Temple's inequality by Wick ordering in two dimensions

(a) A particle in two dimensions has H = −∇² + V with V = x⁴/5 + x³y/4 + y⁴/5 + 4x² + y² (ħ²/2m = 1). E₀ is its lowest energy. Enclose E₀ from the mean and variance of H in a Gaussian.
(b) As in (a), with V = x⁴/4 + x³y/4 + y⁴/5 + 4x² + y².
(c) As in (a), with V = 2x⁴ + x³y/4 + y⁴/5 + 4x² + y².

Bounds are rounded outwards (lower ones down, upper ones up), and energy variances are rounded up. Gaps and percentages come from the rounded numbers as printed.

(a) The ground state is unchanged by every reversal of coordinates that keeps V; let E₁ be the next such level. With V₀ = 4x² + 16y²/9,
  V − V₀ = (1/5)(x² + 5xy/8 − y²/2)² + (3/20)(5xy/12 + y² − 70/27)² + (23/240)(xy + 350/207)² − 3185/2484
V₀'s first such excited state is the one that grows as y² times its Gaussian, at 2 + 4/3 + 8/3 + 8/3 = 26/3, so E₁ ≥ 26/3 − 3185/2484 > 73/10 = ρ. If E₁ ≥ ρ, then (H − E₀)(H − ρ) ≥ 0, so a state of mean energy η < ρ and variance σ² gives Temple's bounds η − σ²/(ρ − η) ≤ E₀ ≤ η.

If a Gaussian φ² gives x the variance α, the Wick powers :x²: = x² − α, :x³: = x³ − 3αx and :x⁴: = x⁴ − 6αx² + 3α² are orthogonal, with ⟨(:xⁿ:)²⟩ = n!αⁿ. Mixed powers are their products. In them, the constant term of Hφ/φ is η and the rest gives σ².

Take φ = e^(−x² − 3y²/4), with variances (1/4, 1/3). Then
  Hφ/φ = x⁴/5 + x³y/4 + y⁴/5 − 5y²/4 + 7/2
    = (1/5):x⁴: + (1/4):x³y: + (1/5):y⁴: + (3/10):x²: + (3/16):xy: − (17/20):y²: + 51/16
  σ² = (1/5)²(3/32) + (1/4)²(1/32) + (1/5)²(8/27) + (3/10)²(1/8) + (3/16)²(1/12) + (17/20)²(2/9) ≤ 0.193
with 83% of that from :y²:. So η = 51/16 and E₀ ≥ 51/16 − 0.193/(73/10 − 51/16) > 3.1405.

Take φ = e^(−21x²/20 − 3y²/5), with variances (5/21, 5/12). Then
  Hφ/φ = x⁴/5 + x³y/4 + y⁴/5 − 41x²/100 − 11y²/25 + 33/10
    = (1/5):x⁴: + (1/4):x³y: + (1/5):y⁴: − (87/700):x²: + (5/28):xy: + (3/50):y²: + 37129/11760
  σ² = (1/5)²(5000/64827) + (1/4)²(625/18522) + (1/5)²(625/864) + (87/700)²(50/441) + (5/28)²(25/252) + (3/50)²(25/72) ≤ 0.0403
with 72% of that from :y⁴:. So η = 37129/11760 and E₀ ≥ 37129/11760 − 0.0403/(73/10 − 37129/11760) > 3.1475.

So 3.1475 ≤ E₀ ≤ 3.1573, a gap of 0.31% of the zero-point energy. Numerically (uncertified) E₀ ≈ 3.15367. On the same scale the lower bounds 3.1405 and 3.1475 miss it by 0.42% and 0.20%, and the upper bounds 3.1875 and 3.1573 by 1.1% and 0.12%.

(b) With V₀ = 4x² + 16y²/9,
  V − V₀ = (1/4)(x² + xy/2 − y²/3)² + (31/180)(15xy/62 + y² − 70/31)² + (35/372)(xy + 1)² − 35/36
V₀'s first such excited state is the one that grows as y² times its Gaussian, at 2 + 4/3 + 8/3 + 8/3 = 26/3, so E₁ ≥ 26/3 − 35/36 > 38/5 = ρ.

Take φ = e^(−x² − 3y²/4), with variances (1/4, 1/3). Then
  Hφ/φ = x⁴/4 + x³y/4 + y⁴/5 − 5y²/4 + 7/2
    = (1/4):x⁴: + (1/4):x³y: + (1/5):y⁴: + (3/8):x²: + (3/16):xy: − (17/20):y²: + 1023/320
  σ² = (1/4)²(3/32) + (1/4)²(1/32) + (1/5)²(8/27) + (3/8)²(1/8) + (3/16)²(1/12) + (17/20)²(2/9) ≤ 0.201
with 80% of that from :y²:. So η = 1023/320 and E₀ ≥ 1023/320 − 0.201/(38/5 − 1023/320) > 3.1512.

Take φ = e^(−25x²/24 − 5y²/8), with variances (6/25, 2/5). Then
  Hφ/φ = x⁴/4 + x³y/4 + y⁴/5 − 49x²/144 − 9y²/16 + 10/3
    = (1/4):x⁴: + (1/4):x³y: + (1/5):y⁴: + (71/3600):x²: + (9/50):xy: − (33/400):y²: + 5936/1875
  σ² = (1/4)²(31104/390625) + (1/4)²(2592/78125) + (1/5)²(384/625) + (71/3600)²(72/625) + (9/50)²(12/125) + (33/400)²(8/25) ≤ 0.037
with 66% of that from :y⁴:. So η = 5936/1875 and E₀ ≥ 5936/1875 − 0.037/(38/5 − 5936/1875) > 3.1575.

So 3.1575 ≤ E₀ ≤ 3.1659, a gap of 0.27% of the zero-point energy. Numerically (uncertified) E₀ ≈ 3.16227. On the same scale the lower bounds 3.1512 and 3.1575 miss it by 0.35% and 0.15%, and the upper bounds 3.1969 and 3.1659 by 1.1% and 0.11%.

(c) With V₀ = 4x² + 9y²/4,
  V − V₀ = 2(x² + xy/16 − y²/16)² + (123/640)(5xy/123 + y² − 400/123)² + (119/492)(xy + 25/238)² − 3875/1904
V₀'s first such excited state is the one that grows as y² times its Gaussian, at 2 + 3/2 + 3 + 3 = 19/2, so E₁ ≥ 19/2 − 3875/1904 > 37/5 = ρ.

Take φ = e^(−3x²/2 − y²/2), with variances (1/6, 1/2). Then
  Hφ/φ = 2x⁴ + x³y/4 + y⁴/5 − 5x² + 4
    = 2:x⁴: + (1/4):x³y: + (1/5):y⁴: − 3:x²: + (1/8):xy: + (3/5):y²: + 209/60
  σ² = 2²(1/54) + (1/4)²(1/72) + (1/5)²(3/2) + 3²(1/18) + (1/8)²(1/12) + (3/5)²(1/2) ≤ 0.817
with 61% of that from :x²:. So η = 209/60 and E₀ ≥ 209/60 − 0.817/(37/5 − 209/60) > 3.274.

Take φ = e^(−5x²/4 − 5y²/8), with variances (1/5, 2/5). Then
  Hφ/φ = 2x⁴ + x³y/4 + y⁴/5 − 9x²/4 − 9y²/16 + 15/4
    = 2:x⁴: + (1/4):x³y: + (1/5):y⁴: + (3/20):x²: + (3/20):xy: − (33/400):y²: + 3411/1000
  σ² = 2²(24/625) + (1/4)²(12/625) + (1/5)²(384/625) + (3/20)²(2/25) + (3/20)²(2/25) + (33/400)²(8/25) ≤ 0.186
with 83% of that from :x⁴:. So η = 3411/1000 and E₀ ≥ 3411/1000 − 0.186/(37/5 − 3411/1000) > 3.364.

So 3.364 ≤ E₀ ≤ 3.411, a gap of 1.4% of the zero-point energy. Numerically (uncertified) E₀ ≈ 3.4018. On the same scale the lower bounds 3.274 and 3.364 miss it by 3.8% and 1.1%, and the upper bounds 3.484 and 3.411 by 2.4% and 0.27%.